Young-diagram inequalities for an SU(4) strip with two sites, one triangle and one square per cell

For each n ∈ ℤ, the sites aₙ and bₙ have four states (colours), P swaps two sites, and

H = Σₙ [3 P(aₙ, bₙ) + 2 [P(aₙ, bₙ₊₁) + P(bₙ, aₙ₊₁) + P(aₙ, aₙ₊₂)]].

Bound the ground-state energy per cell, e, in exact rationals.

Bounds are rounded outwards (lower ones down, upper ones up), but values after ≈ are rounded to the nearest. The gap and percentages come from the printed bounds.

Averaged over n, let x = ⟨P(aₙ, bₙ)⟩, y = ⟨P(aₙ, bₙ₊₁) + P(bₙ, aₙ₊₁)⟩/2 and z = ⟨P(aₙ, aₙ₊₂)⟩, so that e = 3x + 4y + 2z. A block here is two groups of sites, with one coupling inside each and one between them. The sum P(A) of all swaps in a group equals Σ(column − row) over the boxes of its Young diagram, which has at most four rows and is written by row lengths. The swaps across are P(A; B) = P(A ∪ B) − P(A) − P(B), and α⊗β → γ gives the diagrams of A, B and A ∪ B. A block's lowest level, averaged over its images under the lattice's symmetries, is a linear inequality on the means, and a linear program combines these.

Single bonds give x ≥ −1, y ≥ −1 and z ≥ −1, so e ≥ −3 − 4 − 2 = −9. Such blocks of three or four gain nothing in x, y and z alone.

Blocks of five sites:
- P(b₁, b₂, b₃, a₄; a₂) is least for [211]⊗[1] → [2111], at −5 + 2 = −3, so x + 2y + z ≥ −3 (the last optimum had −4).
Then e = x + 2(x + 2y + z) ≥ −1 − 6 = −7. An optimal point is x = −1, y = −2/3, z = −2/3.

Blocks of up to six sites:
- P(a₁, b₂, b₃, b₄, a₅; a₃) is least for [221]⊗[1] → [2211], at −5 + 2 = −3, tied with [311]⊗[1] → [3111], so x + 2y + 2z ≥ −3 (was −11/3).
- 2P(a₁, a₃; b₂) − P(a₁, a₃) is least for [11]⊗[1] → [111], at 2(−3 + 1) − (−1) = −3, tied with [2]⊗[1] → [21], so 4y − z ≥ −3.
Then e = (9/5)x + (6/5)(x + 2y + 2z) + (2/5)(4y − z) ≥ −9/5 − 18/5 − 6/5 = −33/5 = −6.6. An optimal point is x = −1, y = −4/5, z = −1/5.

Bring in the uncoupled p = ⟨P(aₙ, aₙ₊₁)⟩, which must cancel in the end:
- 3P(a₁, a₂, a₃; b₂) − P(a₁, a₂, a₃) is least for [111]⊗[1] → [1111], at 3(−6 + 3) − (−3) = −6, tied with [21]⊗[1] → [211] and [3]⊗[1] → [31], so 3x + 6y − z − 2p ≥ −6.
- 2P(b₁, b₂, a₃; a₁, a₂) − P(a₁, a₂) is least for [111]⊗[2] → [2111], at 2(−5 + 3 − 1) − 1 = −7, tied with [21]⊗[11] → [2111] and [21]⊗[2] → [221], so 4x + 4y + 2z + p ≥ −7.
- 2P(a₁, a₂; b₁) − P(a₁, a₂) is least for [11]⊗[1] → [111], at 2(−3 + 1) − (−1) = −3, tied with [2]⊗[1] → [21], so 2x + 2y − p ≥ −3.
Then e = (11/17)(x + 2y + 2z) + (2/17)(3x + 6y − z − 2p) + (7/17)(4x + 4y + 2z + p) + (3/17)(2x + 2y − p) ≥ −33/17 − 12/17 − 49/17 − 9/17 = −103/17 ≈ −6.0588. An optimal point is x = −15/17, y = −11/17, z = −7/17, p = −1/17.

Bring in the uncoupled q = ⟨P(bₙ, bₙ₊₁)⟩, r = ⟨P(aₙ, bₙ₊₂) + P(bₙ, aₙ₊₂)⟩/2 and t = ⟨P(bₙ, bₙ₊₂)⟩, which must cancel in the end:
- P(a₁, b₁, a₂, b₂, a₃, b₃) is least in [2211], at −1 − 2 − 3 + 1 = −5, so 3x + 4y + z + 2p + 2q + 2r + t ≥ −5.
- 3P(b₁, b₂, b₃; a₂) − P(b₁, b₂, b₃) is least for [111]⊗[1] → [1111], at 3(−6 + 3) − (−3) = −6, tied with [21]⊗[1] → [211] and [3]⊗[1] → [31], so 3x + 6y − 2q − t ≥ −6.
- 2P(b₁, a₃; a₁) − P(b₁, a₃) is least for [11]⊗[1] → [111], at 2(−3 + 1) − (−1) = −3, tied with [2]⊗[1] → [21], so 2x + 2z − r ≥ −3.
Then e = (8/13)(x + 2y + 2z) + (5/39)(3x + 6y − z − 2p) + (7/39)(3x + 4y + z + 2p + 2q + 2r + t) + (4/39)(2x + 2y − p) + (7/39)(3x + 6y − 2q − t) + (14/39)(2x + 2z − r) ≥ −24/13 − 10/13 − 35/39 − 4/13 − 14/13 − 14/13 = −233/39 ≈ −5.9744. An optimal point is x = −11/13, y = −25/39, z = −17/39, p = 1/39, q = 1/39, r = 17/39, t = −17/39.

All two-group blocks of up to six among nine consecutive sites (ordered a₁, b₁, a₂, …), with 13 unknowns, stay at −233/39. The uncoupled p, q, r and t were picked with hindsight, by trying subsets of the means in this program's certificate.

From above, take products of antisymmetrized blocks. A swap is −1 inside one, and between blocks its mean is the chance of equal colours. Periods of 1, 2, 3 and 4 cells were searched.
- Single sites, repeated every three cells: give colour 1 to a₁, colour 2 to b₁, b₂, b₃, colour 3 to a₂ and colour 4 to a₃. Then x = 0, y = 0 and z = 0, so e ≤ 0.
- Pairs, repeated every two cells: antisymmetrize a₁b₁ in colours {1, 2} and a₂b₂ in colours {3, 4}. Then x = −1, y = 0 and z = 1/2, so e ≤ −2.
- Up to four sites, repeated every two cells: antisymmetrize a₁b₁a₂b₂ in a singlet. Then x = −1, y = (−2×1 + 2×1/4)/4 = −3/8 and z = 1/4, so e ≤ −4.

Numerically, weighted clusters of 8 sites certify e ≥ −6.00001 (1 s), and a matrix-product state of bond dimension 32 certifies e ≤ −4.786 (11 s). The gap between the rational bounds −233/39 and −4 is 1.97, about 28% of the best upper bound's depth below the infinite-temperature energy of 2.25.

The matrix-product state has x = −0.769, y = −0.527, z = −0.187, p = 0.093, q = −0.311, r = 0.222 and t = 0.252 (uncertified).

With coupling J on the y and z bonds, e = 3x + 2Jy + Jz. Keep to coupled pairs. Other blocks then matter too:
- P(a₁, b₂, b₄, a₅; a₃) is least for [211]⊗[1] → [2111], at −5 + 2 = −3, so y + z ≥ −3/2.

J | optimal x, y, z | e ≥
0 to 5 | −1, −4/5, −1/5 | −3 − (9/5)J
5 to 12 | 0, −9/10, −3/5 | −(12/5)J